Boundary terms in a cluster bound for the Hubbard model of poly(isothianaphthene-1,3-diyl)

An infinite chain of C8H4S units is modelled by one π orbital on each of the sites A, B, C, D, F, G, L, M (carbon); E (sulfur). Each cell's bonds, with the far end's cell offset in brackets, are of seven types:
  α: A–B, C–D, with t = 2.6
  β: F–G, L–M, with t = 2.6
  γ: B–C, with t = 2.2
  δ: B–F, C–M, with t = 2.2
  ζ: G–L, with t = 2.2
  θ: D–A(1), with t = 2.2
  ι: A–E, D–E, with t = 1.7
Coordination numbers are 3 for A, B, C and D, and 2 for E, F, G, L and M.

  H = −Σ_bonds t T_ij + Σ_sites (U/2) q_i²,

with T_ij = Σ_σ (c†_iσ c_jσ + h.c.) and q_i = n_i − Z_i. Here U = 8; Z = 1 on A, B, C, D, F, G, L and M; Z = 2 on E. Energies are in eV. There are n = 10/9 electrons per site, or 10 per cell, and e is the ground-state energy per site.

Take the clusters I = A0 B0 C0 F0 G0 L0 and II = A0 B0 C0 D0 E0 A1, with sites numbered 1 to 6 in that order. Sites are named by position, so B1 is site B of cell 1. Which equalities between the means of equivalent operators raise their lower bound on e most, once the weights of H's own terms are optimized?

Bounds are rounded outwards (lower ones down, upper ones up). Gaps and percentages come from the printed numbers.

Averaging a ground state over the lattice's symmetries keeps its energy and gives equivalent terms equal means. The equivalent sites are A ~ D, B ~ C, F ~ M and G ~ L. So if a cluster operator h has the same total coefficient, for each type of term, as one cell of H − μ Σ q_i, then 9e = ⟨h⟩, which is at least the lowest level λ of h over all sectors of particle number and Sᶻ. Each bound has its own best μ, and a cluster's means refer to a mixture of the lowest states of h with the right density. Cluster I has the bonds α 12, β 45, γ 23, δ 24, ζ 56. Cluster II has the bonds α 12 34, γ 23, θ 46, ι 15 45. Equal weights on all their symmetric copies give
  h on I = −(26/15) T_12 − 5.2 T_45 − 1.1 T_23 − 4.4 T_24 − 2.2 T_56 + 2(q_1² + q_2² + q_3²) + 8 q_4² + 4(q_5² + q_6²) − μ[0.5(q_1 + q_2 + q_3) + 2 q_4 + (q_5 + q_6)],
  h on II = −(26/15)(T_12 + T_34) − 1.1 T_23 − 2.2 T_46 − 1.7(T_15 + T_45) + 2(q_1² + q_2² + q_3² + q_4² + q_6²) + 4 q_5² − μ[0.5(q_1 + q_2 + q_3 + q_4 + q_6) + q_5],
and, adding the two λ, e ≥ −2.0029 at μ ≈ 0.91. The largest sector has 400 states. Some of the means that should agree are (uncertified)
  q_1² in I 0.189, q_1² in II 0.289, q_4² in II 0.359, q_6² in II 0.264;
  q_2² in I 0.348, q_3² in I 0.066, q_2² in II 0.299, q_3² in II 0.229;
  q_5² in I 0.304, q_6² in I 0.112;
  T_12 in I 1.162, T_12 in II 1.583, T_34 in II 1.021;
  T_23 in I 0.584, T_23 in II 0.727;
  q_1 in I −0.016, q_1 in II 0.0002, q_4 in II −0.001, q_6 in II 0.035;
  q_2 in I −0.020, q_3 in I −0.005, q_2 in II 0.053, q_3 in II 0.031;
  T_15 in II 0.536, T_45 in II 0.489.
The optimized weights, at μ = 0.32, round to
  h on I = −2.74 T_12 − 5.2 T_45 − 2 T_23 − 4.4 T_24 − 2.2 T_56 + 0.75 q_1² + 7.1 q_2² − 0.07 q_3² + 8 q_4² + 8.1 q_5² − 0.1 q_6² − 0.15 q_1 − 0.68 q_2 + 0.02 q_3 − 0.64 q_4 − 0.67 q_5 + 0.03 q_6.
  h on II = −0.06 T_12 − 2.4 T_34 − 0.2 T_23 − 2.2 T_46 − 1.09 T_15 − 2.31 T_45 + 0.06 q_1² + 6.7 q_4² + 0.49 q_6² + 0.06 q_2² + 0.91 q_3² + 4 q_5² − 0.2 q_1 − 0.38 q_4 + 0.09 q_6 + 0.03 q_2 − 0.01 q_3 − 0.32 q_5.
With 0, 1, 2, … electrons the lowest levels are about 25.87, 10.30, −1.80, −8.22, −11.28, −11.466, −11.469, −11.468, −11.39, −8.75, −3.43, 7.42, 21.69 on I; 25.33, 11.94, 2.35, −1.45, −4.12, −4.48, −4.629, −4.630, −4.52, −4.30, −3.81, −0.43, 7.75 on II. The proved minima give e ≥ [−11.4691 − 4.6299]/9 ≥ −1.7888. A separate certificate, not shown, has less rounded coefficients, and its own minima over all particle numbers give −1.7886.

Upper bounds come from trial states. Uncorrelated sites, filled at random so as to minimize just the on-site terms, have energy 0. A Hartree–Fock state (local spins up to 0.33, hardly any net spin) gives e ≤ −1.3668. Matrix-product states of bond dimension 16, 40 and 100 give e ≤ −1.5446, −1.5982 and −1.6127. A gap is the distance from a lower bound to −1.6127, relative to the energy 1.6127 gained over the uncorrelated sites.

If operators O₁ and O₂ are equivalent in the lattice, a multiple of O₁ − O₂ may be added to h, and the best one forces ⟨O₁⟩ = ⟨O₂⟩. We write S_i for the spin at i, X_ij = Σ_σ (c†_iσ c_jσ + h.c.)(n_i,−σ − ½), Y_ij = Σ_σ (c†_iσ c_jσ + h.c.)(n_i,−σ − n_j,−σ)² and S_ij = ½ c†_i σ c_j + h.c. (σ being the Pauli matrices). For the five types of operator whose means disagree most, among simple ones on up to three orbitals, imposing just the most violated relation gives
  T_36 in I − T_25 in I, with mean 0.173: e ≥ −1.7875;
  X_31 in I − X_24 in II, with mean 0.156: e ≥ −1.7848;
  S_2·S_13 in II − S_2·S_13 in I, with mean 0.138: e ≥ −1.7861;
  Y_12 in II − Y_12 in I, with mean 0.121: e ≥ −1.7868;
  X_13 in I − X_42 in II, with mean 0.097: e ≥ −1.7857.
Each step below makes such trials and keeps the best, reoptimizing all coefficients. An arrow is a translation, and ~ another symmetry.
step | O₁ | O₂ | their sites | ⟨O₁⟩, ⟨O₂⟩ before | both after | lower bound | its rise as a share of the starting gap
1 | X_31 in I | X_24 in II | C0 A0 ~ B0 D0 | 0.151, −0.005 | 0.033 | −1.7848 | 2.2%
2 | S_2·S_13 in II | S_2·S_13 in I | B0 A0 C0 → B0 A0 C0 | −0.178, −0.325 | −0.306 | −1.7826 | 1.3%
3 | X_25 in I | X_36 in I | B0 G0 ~ C0 L0 | 0.022, −0.090 | 0.019 | −1.7811 | 0.9%
4 | X_13 in I | X_42 in II | A0 C0 ~ D0 B0 | 0.102, −0.004 | 0.013 | −1.7785 | 1.5%
5 | S_3·S_24 in II | S_2·S_13 in I | C0 B0 D0 ~ B0 A0 C0 | −0.217, −0.298 | −0.268 | −1.7744 | 2.3%
6 | Y_45 in II | Y_15 in II | D0 E0 ~ A0 E0 | 0.250, 0.172 | 0.227 | −1.7721 | 1.3%
7 | T_36 in I | T_25 in I | C0 L0 ~ B0 G0 | 0.107, −0.038 | −0.030 | −1.7716 | 0.3%
8 | S_1·S_3 in I | S_2·S_4 in II | A0 C0 ~ B0 D0 | 0.081, 0.025 | 0.039 | −1.7693 | 1.3%
9 | T_24 in II | T_13 in I | B0 D0 ~ A0 C0 | −0.008, −0.105 | −0.044 | −1.7687 | 0.3%

At step 5 the largest mismatch, 0.158 between T_36 in I and T_25 in I, would have gained 0.0006, against 0.0041 for the one kept.

Optimizing the weights of H's terms imposes 18 relations and gives −1.7886. Whole families, with P_ij = c†_i↑ c†_i↓ c_j↓ c_j↑ + h.c. and R_kij = c†_k↑ c†_k↓ (c_i↓ c_j↑ + c_j↓ c_i↑) + h.c., add to that:
family | more relations | lower bound | share of that gap closed
+ q_k² S_i·S_j | 23 | −1.7747 | 7.9%
+ S_k·S_ij | 23 | −1.7765 | 6.9%
+ X_ij | 22 | −1.7769 | 6.7%
+ S_i·S_j | 9 | −1.7770 | 6.6%
+ R_kij | 23 | −1.7811 | 4.3%
+ q_i q_j | 9 | −1.7813 | 4.2%
+ P_ij | 9 | −1.7819 | 3.8%
+ q_k² T_ij | 23 | −1.7821 | 3.7%
+ q_k T_ij | 23 | −1.7840 | 2.6%
+ q_i² q_j² | 9 | −1.7840 | 2.6%
+ Y_ij | 9 | −1.7842 | 2.5%
+ q_i q_j² | 22 | −1.7854 | 1.8%
+ q_k S_i·S_j | 23 | −1.7865 | 1.2%
+ T_ij | 5 | −1.7868 | 1.0%
+ q_k q_i q_j | 7 | −1.7883 | 0.2%
+ the families on up to two orbitals together | 94 | −1.7659 | 13%
The first eight families' largest mismatches at the optimized weights are q_1² S_2·S_3 in I 0.002 against q_4² S_2·S_3 in II −0.061; S_2·S_13 in II −0.207 against S_2·S_13 in I −0.345; X_31 in I 0.151 against X_24 in II −0.005; S_1·S_3 in I 0.119 against S_2·S_4 in II 0.034; R_324 in II 0.258 against R_213 in I 0.207; q_2 q_4 in II −0.002 against q_1 q_3 in I −0.081; P_24 in II −0.002 against P_13 in I −0.080; q_2² T_34 in II 0.376 against q_3² T_12 in I 0.304.
The last row took 11 s from a warm start, and the nine chosen relations reach 88% of its gain over their starting point.

The gap 0.1532 of the best bound splits among the terms of H by the difference of their uncertified means:
term | coefficient per site | mean in the bound | in the best trial state | part of the gap
q_i² on A and D | 8/9 | 0.2929 | 0.2799 | −0.012
q_i² on B and C | 8/9 | 0.3136 | 0.3032 | −0.009
q_i² on E | 4/9 | 0.1261 | 0.1258 | −0.0001
q_i² on F and M | 8/9 | 0.2721 | 0.2532 | −0.017
q_i² on G and L | 8/9 | 0.2564 | 0.2552 | −0.001
T_ij on α bonds | −26/45 | 1.2359 | 1.2573 | −0.012
T_ij on β bonds | −26/45 | 1.3442 | 1.4131 | −0.040
T_ij on γ bonds | −11/45 | 0.9029 | 0.7649 | 0.034
T_ij on δ bonds | −22/45 | 0.8764 | 0.7249 | 0.074
T_ij on ζ bonds | −11/45 | 0.8750 | 0.7433 | 0.032
T_ij on θ bonds | −11/45 | 1.1771 | 0.7175 | 0.112
T_ij on ι bonds | −17/45 | 0.5011 | 0.5230 | −0.008

Result: −1.7659 ≤ e ≤ −1.6127 eV, a gap of 9.5%. The lower bound comes from adding the families on up to two orbitals together, by a separate certificate that is not shown. The best mean-field energy found, −1.3668, is too high by 0.2459 to 0.3991.